The scattering parameter of the finite-range potential r⁶ in two dimensions, |m| = 1, bounded by its Born series

In the continuum in two dimensions, H = −∇² + g v(r) (ħ = 1, mass ½), with v(r) = r⁶ for r < 1 and v = 0 beyond. At zero energy and |m| = 1 the radial function R approaches r − a/r. How tightly do N Born terms confine a at g = −16.4 and g = 500, and what changes with |m| = 2?

Bounds are rounded outwards (lower ones down, upper ones up), as is the limit on the eigenvalues x, but coefficients in formulas go to the nearest. Percentages, except shares of μ, come from the printed numbers.

Expand R/r = Σ(−g)ⁿfₙ from the free solution f₀ = 1. Later orders are bounded and solve −fₙ₊₁″ − 3fₙ₊₁′/r = v fₙ with fₙ₊₁′(1) = −2fₙ₊₁(1). Then a = m₀g − m₁g² + m₂g³ − …, with mₙ = fₙ₊₁(1).

v f₀ = r⁶
f₁ = 1/16 − r⁸/80
m₀ = 1/20 = 0.05
v f₁ = r⁶/16 − r¹⁴/80
f₂ = 9/2560 − r⁸/1280 + r¹⁶/23040
m₁ = 1/360 ≈ 0.002777778
v f₂ = 9r⁶/2560 − r¹⁴/1280 + r²²/23040
f₃ = 217/1105920 − 9r⁸/204800 + r¹⁶/368640 − r²⁴/14376960
m₂ = 29/187200 ≈ 0.0001549145
m₃ = 11/1272960, m₄ = 11597/24058944000, m₅ = 6469/240589440000, m₆ ≈ 1.499865×10⁻⁹

These are moments of a positive measure μ on the eigenvalues x of the Birman–Schwinger kernel K = √v (−∇²)⁻¹ √v, and a = ∫ g dμ/(1 + gx). Here Tr K = 1/16 = 0.0625 and Tr K² = 1/320 = 0.003125, which exceeds each x², so 0 < x < 1/17.8. For g > −17.8, Jensen's inequality for dμ shows that (g/20)/(1 + g/18) is below a for repulsion and above it for attraction. For x dμ it gives a ≤ g/20 − (g²/360)/(1 + 29g/520). For (1 − 17.8x)dμ, whose mean is (m₁ − 17.8m₂)/(m₀ − 17.8m₁) = 19/520, it gives a ≥ (13g/8181)/(1 + 19g/520) + (7921g/163620)/(1 + 5g/89). With m₀m₂ − m₁² = 1/33696000, m₀m₃ − m₁m₂ = 1/572832000 and m₁m₃ − m₂² = 1/198581760000, the two-point Gauss rule sharpens the first formula to (g/20 + g²/6120)/(1 + g/17 + 3g²/17680). Decimals are shown rounded, while these formulas, the Born sums and the bounds use unrounded ones. The tables use such rules for N moments, fixing nodes at the ends of the range as needed (Radau, Lobatto), and gaps are relative to a as found by direct integration.

At g = −16.4 the sector has no bound state, since 16.4 < 17.8:
N | Born sum | lower | upper | gap
1 | −0.8200 | −10.43 | −0.82 | 100%
2 | −1.567 | −10.32 | −9.22 | 11%
3 | −2.250 | −10.16 | −9.569 | 6.2%
4 | −2.876 | −9.75 | −9.588927 | 1.7%
5 | −3.447 | −9.59001 | −9.5890129 | 0.010%
Direct integration (uncertified) gives −9.5890143, so the four-term sum misses by 70% and the Gauss rule by 0.00091%.

At g = 500 the series diverges, its radius being below m₀/m₁ ≈ 18.00:
N | Born sum | lower | upper | gap
1 | 25.00 | 0.859 | 25.0 | 2660%
2 | −669.4 | 0.868 | 1.128 | 29%
3 | 18690 | 0.873 | 0.958 | 9.4%
4 | −521400 | 0.9041 | 0.954 | 5.5%
5 | 1.454×10⁷ | 0.9042 | 0.90676 | 0.28%
6 | −4.056×10⁸ | 0.905958 | 0.90672 | 0.084%
7 | 1.131×10¹⁰ | 0.905959 | 0.9060053 | 0.0051%
Direct integration (uncertified) gives 0.9059977, so the upper bound has 96% of the slack at N = 4. The hard sphere's a ≤ 1 beats the upper bound up to N = 2.

With |m| = 2, R approaches r² − a/r², R/r² = Σ(−g)ⁿfₙ, f₀ = 1 and −fₙ₊₁″ − 5fₙ₊₁′/r = v fₙ with fₙ₊₁′(1) = −4fₙ₊₁(1):
v f₀ = r⁶
f₁ = 1/32 − r⁸/96
m₀ = 1/48 ≈ 0.02083333
v f₁ = r⁶/32 − r¹⁴/96
f₂ = 5/6144 − r⁸/3072 + r¹⁶/30720
m₁ = 1/1920 ≈ 0.0005208333
v f₂ = 5r⁶/6144 − r¹⁴/3072 + r²²/30720
f₃ = 61/2949120 − 5r⁸/589824 + r¹⁶/983040 − r²⁴/20643840
m₂ = 17/1290240 ≈ 0.00001317584
m₃ = 31/92897280
Now Tr K = 1/32 = 0.03125, so 0 < x < 1/32. For g > −32, (7g/400)/(1 + g/42) + (g/300)/(1 + g/32) ≤ a ≤ g/48 − (g²/1920)/(1 + 17g/672). At g = −16.4 that is −0.5830 ≤ a ≤ −0.581076, around the integrated −0.58116171, a gap of 0.33% instead of 6.2%. The Gauss rule (g/48 + g²/17280)/(1 + g/36 + g²/16128) gives a ≤ −0.58116134. Numerically, the largest x is 1/39.48 instead of 1/17.93, and its share of μ 99% instead of 99.6%.